Stability against breakup of charges (+2, +1, −1, −2) of masses (5, 5, 1, 1) in a plane

Four point charges move in a continuous plane, with H = Σ pᵢ²/2mᵢ + Σᵢ<ⱼ qᵢqⱼ/rᵢⱼ and ħ = 1. Particles 1 to 4 have charges +2, +1, −1, −2 and masses 5, 5, 1, 1. E is the bottom of the spectrum, at zero total momentum. Labels such as 13 name groups of particles. Is there a bound state, and by how much?

All bounds are rounded outwards (lower ones down, upper ones up), with T and the required −V rounded up. Percentages come from the printed numbers and, except the first trial function's, are rounded down.

By the HVZ theorem the continuum starts at the lowest breakup into two fragments. A trial energy proves binding only against lower bounds on those. A fragment with no attraction counts as 0, and a pair with attraction −g/r and ν = 1/mᵢ + 1/mⱼ has −2g²/ν. Triples are bounded below by a verified local energy (Barta) or by their pairs. Upper bounds come from Gaussians or from their own breakups. Rounded outwards:
13: g = 2, ν = 1.2, energy [−6.6667, −6.6666]
14: g = 4, ν = 1.2, energy [−26.6667, −26.6666]
23: g = 1, ν = 1.2, energy [−1.6667, −1.6666]
24: g = 2, ν = 1.2, energy [−6.6667, −6.6666]
123: [−6.6782, −6.6666], not shown to be below its pair 13
124: [−26.9357, −26.7334], at least 0.25% below its pair 14
134: [−26.7517, −26.6666], not shown to be below its pair 14
234: [−6.6782, −6.6666], not shown to be below its pair 24

The breakups are:
fragments | their charges | energy
14 + 23 | 0, 0 | [−28.3334, −28.3332]
124 + 3 | +1, −1 | [−26.9357, −26.7334]
134 + 2 | −1, +1 | [−26.7517, −26.6666]
13 + 24 | +1, −1 | [−13.3334, −13.3332]
234 + 1 | −2, +2 | [−6.6782, −6.6666]
123 + 4 | +2, −2 | [−6.6782, −6.6666]
12 + 34 | +3, −3 | 0
The lowest is 14 + 23.

A first trial function is exp(−Σ aᵢⱼrᵢⱼ²), with a₁₃ = 0.029, a₁₄ = 17, a₂₃ = 1.1, a₂₄ = 0.029 and the rest zero. Its kinetic energy is Σaν ≈ (0.029 × 1.2 + 17 × 1.2 + 1.1 × 1.2 + 0.029 × 1.2) ≈ 21.79. Each ⟨1/r⟩ is √(2π/Ω), where Ω is the pair's resistance in a network of conductances aᵢⱼ: Ω₁₂ = 17.48, Ω₁₃ = 17.48, Ω₁₄ = 0.05877, Ω₂₃ = 0.8973, Ω₂₄ = 17.48, Ω₃₄ = 17.48. The potential energy is 2 × 0.5995 − 2 × 0.5995 − 4 × 10.34 − 2.646 − 2 × 0.5995 + 2 × 0.5995 ≈ −44.01. The total, about −22.22, is 22% short of −28.3334.

Sums of such Gaussians, with every aᵢⱼ locally optimized as a random search adds terms, under a growing cap on their widths, give in ball arithmetic the upper bounds U. Margins are relative, and rounded down.
Gaussians | U | margin below −28.3334 | seconds
1 | −22.24 | −21.6% | 0.05
3 | −27.61 | −2.56% | 0.2
8 | −28.23 | −0.365% | 0.6
20 | −28.4608 | 0.449% | 1.1
60 | −28.6658 | 1.17% | 2.5
200 | −28.6841 | 1.23% | 9.5

U first passes −28.3334 with 20 Gaussians. The system is bound, by at least 0.350. A separate splitting of H into triples gives E ≥ −30.281, so the binding energy is at most 1.95.

In the last trial state (⟨1/r⟩ is rounded so as to raise the energy, and ⟨r⟩ is uncertified):
pairs | qᵢqⱼ | ⟨1/r⟩ | ⟨r⟩ | ⟨r⟩ of the pair alone
12 | +2 | 2.7748 | 0.582 | –
13 | −2 | 2.8664 | 0.710 | 0.300
14 | −4 | 12.963 | 0.156 | 0.150
23 | −1 | 3.4589 | 0.559 | 0.600
24 | −2 | 3.3471 | 0.584 | 0.300
34 | +2 | 2.4116 | 0.732 | –
Its potential energy is thus V ≤ −57.365, and its kinetic energy is found to be T ≤ 22.684/m₁ + 2.9502/m₂ + 1.9057/m₃ + 21.652/m₄. For other masses the same state, best dilated, gives E ≤ −V²/(4T). That proves binding if it's below each breakup whose fragments don't have opposite charges, since a 1/r tail binds any that do. For example:
change | T | E ≤ | those breakups ≥ | verdict
m₁ × 0.8 | 29.819 | −27.589 | −27.267 (14 + 23) | bound
m₁ × 1.25 | 27.778 | −29.616 | −29.253 (14 + 23) | bound
m₂ × 0.8 | 28.833 | −28.532 | −28.267 (14 + 23) | bound
m₂ × 1.25 | 28.567 | −28.798 | −28.391 (14 + 23) | bound
m₃ × 0.8 | 29.161 | −28.211 | −28.046 (14 + 23) | bound
m₃ × 1.25 | 28.304 | −29.066 | −28.667 (14 + 23) | bound
m₄ × 0.8 | 34.098 | −24.127 | −23.736 (14 + 23) | bound
m₄ × 1.25 | 24.355 | −33.778 | −33.667 (14 + 23) | bound
At the original masses it's enough that −V ≥ 57.018 > √(4 × 28.685 × 28.3334). The repulsions add up to at most 10.38 and can only raise thresholds, so they could all be 3.3% stronger.